Moments of a positive wave function for a hindered plane rotor

(a) A plane rotor has H = −d²/dθ² + V with V = −cos θ − (1/2) cos 2θ, on 2π-periodic functions and in units of its rotational constant. E₀ is its lowest energy among states odd in θ. Enclose E₀ by the method of Handy and Bessis, with no trial state.
(b) As in (a), with V = −6 cos θ − (1/2) cos 2θ.

Bounds are rounded outwards (lower ones down, upper ones up). Gaps and percentages come from the rounded numbers as printed.

(a) Writing ψ = f(θ) sin θ turns H into −∇² + V on f, where ∇²f = f″ + 2f′ cot θ, with weight sin²θ, and V gains the constant 1. With c = cos θ ∈ [−1, 1] and the constant 1 included, V = −c² − c + 3/2.

The lowest eigenfunction f is positive, so μₙ = (cⁿ e^c, f) are moments of a positive measure; set μ₀ = 1. Moving H onto the test function gives Eμₙ = (H(cⁿ e^c), f), which fixes each next moment.

Eμ₀ = μ₀/2 + 2μ₁ gives μ₁ = (2E − 1)/4. As c + 1 ≥ 0, μ₀ + μ₁ ≥ 0, that is E ≥ −1.5. As 1 − c ≥ 0, μ₀ − μ₁ ≥ 0, that is E ≤ 2.5.

Eμ₁ = −2μ₀ + 7μ₁/2 + 4μ₂ gives μ₂ = (4E² − 16E + 23)/32. As (c + 1)(1 − c) ≥ 0, μ₀ − μ₂ ≥ 0, that is −4E² + 16E + 9 ≥ 0. Its real zeros are near −0.500 and 4.50. It is negative on [−1.5, −0.6], so E₀ > −0.6. By Cauchy–Schwarz, μ₀μ₂ − μ₁² ≥ 0, that is −4E² − 8E + 21 ≥ 0. Its real zeros are near −3.50 and 1.5000. It is negative on [1.51, 2.5], so E₀ < 1.51.

Eμ₂ = −2μ₀ − 4μ₁ + 17μ₂/2 + 6μ₃ gives μ₃ = (8E³ − 100E² + 446E − 327)/384. By Cauchy–Schwarz with weight 1 + c, (μ₀ + μ₁)(μ₂ + μ₃) − (μ₁ + μ₂)² ≥ 0, that is −16E⁴ − 160E³ + 344E² + 1320E − 981 ≥ 0. Its real zeros are near −11.2, −2.60, 0.6658 and 3.15. It is negative on [−0.6, 0.66], so E₀ > 0.66. By Cauchy–Schwarz with weight 1 − c, (μ₀ − μ₁)(μ₂ − μ₃) − (μ₁ − μ₂)² ≥ 0, that is −16E⁴ + 96E³ + 216E² − 2840E + 3147 ≥ 0. Its real zeros are near −5.07 and 1.2924. It is negative on [1.3, 1.51], so E₀ < 1.3.

Eμ₃ = −6μ₁ − 6μ₂ + 31μ₃/2 + 8μ₄ gives μ₄ = (16E⁴ − 448E³ + 4568E² − 14480E + 12297)/6144. By Cauchy–Schwarz with weight 1 − c², (μ₀ − μ₂)(μ₂ − μ₄) − (μ₁ − μ₃)² ≥ 0, that is −64E⁶ + 256E⁵ + 10416E⁴ − 89216E³ + 96692E² + 399120E − 426231 ≥ 0. Its real zeros are near −14.4, −1.98, 1.0247 and 3.27. It is negative on [0.66, 1.02], so E₀ > 1.02. By Cauchy–Schwarz with weight c², μ₂μ₄ − μ₃² ≥ 0, that is −64E⁶ + 256E⁵ + 8880E⁴ − 46208E³ + 100532E² − 422640E + 420777 ≥ 0. Its real zeros are near −12.6, 1.19178, 4.60 and 11.3. It is negative on [1.192, 1.3], so E₀ < 1.192.

So 1.020 ≤ E₀ ≤ 1.192, a gap of 6.5% of the height above the bottom of the well (2.65). Numerically (uncertified) E₀ ≈ 1.1474. On the same scale the lower bounds −1.500, −0.600, 0.660 and 1.020 miss it by 100%, 66%, 18% and 4.8%, and the upper bounds 2.500, 1.510, 1.300 and 1.192 by 51%, 14%, 5.8% and 1.7%.

(b) With c = cos θ ∈ [−1, 1] and the constant 1 included, V = −c² − 6c + 3/2.

Eμ₀ = μ₀/2 − 3μ₁ gives μ₁ = (1 − 2E)/6. As 1 − c ≥ 0, μ₀ − μ₁ ≥ 0, that is E ≥ −2.5. As c + 1 ≥ 0, μ₀ + μ₁ ≥ 0, that is E ≤ 3.5.

Eμ₁ = −2μ₀ + 7μ₁/2 − μ₂ gives μ₂ = (4E² − 16E − 17)/12. As (c + 1)(1 − c) ≥ 0, μ₀ − μ₂ ≥ 0, that is −4E² + 16E + 29 ≥ 0. Its real zeros are near −1.3541 and 5.35. It is negative on [−2.5, −1.36], so E₀ > −1.36. By Cauchy–Schwarz, μ₀μ₂ − μ₁² ≥ 0, that is 2E² − 11E − 13 ≥ 0. Its real zeros are near −1.00000 and 6.50. It is negative on [−0.999, 3.5], so E₀ < −0.999.

Eμ₂ = −2μ₀ − 4μ₁ + 17μ₂/2 + μ₃ gives μ₃ = (8E³ − 100E² + 206E + 353)/24. By Cauchy–Schwarz with weight 1 + c, (μ₀ + μ₁)(μ₂ + μ₃) − (μ₁ + μ₂)² ≥ 0, that is −8E⁴ + 100E³ − 318E² − 5E + 502 ≥ 0. Its real zeros are near −1.079655, 1.70, 4.91 and 6.97. It is negative on [−1.36, −1.0797], so E₀ > −1.0797. By Cauchy–Schwarz with weight 1 − c, (μ₀ − μ₁)(μ₂ − μ₃) − (μ₁ − μ₂)² ≥ 0, that is −8E⁴ + 68E³ + 18E² − 605E − 574 ≥ 0. Its real zeros are near −2.08, −1.069545, 4.52 and 7.13. It is negative on [−1.0695, −0.999], so E₀ < −1.0695.

Eμ₃ = −6μ₁ − 6μ₂ + 31μ₃/2 + 3μ₄ gives μ₄ = (16E⁴ − 448E³ + 3608E² − 6160E − 11303)/144. By Cauchy–Schwarz with weight 1 − c², (μ₀ − μ₂)(μ₂ − μ₄) − (μ₁ − μ₃)² ≥ 0, that is −32E⁶ + 688E⁵ − 4832E⁴ + 10952E³ + 4966E² − 24365E − 10883 ≥ 0. Its real zeros are near −1.073501, −0.456, 2.45, 4.52, 6.70 and 9.36. It is negative on [−1.0797, −1.0736], so E₀ > −1.0736. By Cauchy–Schwarz with weight c², μ₂μ₄ − μ₃² ≥ 0, that is −32E⁶ + 688E⁵ − 4640E⁴ + 7976E³ + 19126E² − 37685E − 45419 ≥ 0. Its real zeros are near −1.45, −1.072745, 3.14, 4.52, 6.62 and 9.74. It is negative on [−1.0727, −1.0695], so E₀ < −1.0727.

So −1.07360 ≤ E₀ ≤ −1.07270, a gap of 0.017% of the height above the bottom of the well (5.43). Numerically (uncertified) E₀ ≈ −1.072948. On the same scale the lower bounds −2.50000, −1.36000, −1.07970 and −1.07360 miss it by 26%, 5.3%, 0.12% and 0.012%, and the upper bounds 3.50000, −0.99900, −1.06950 and −1.07270 by 84%, 1.4%, 0.063% and 0.0046%.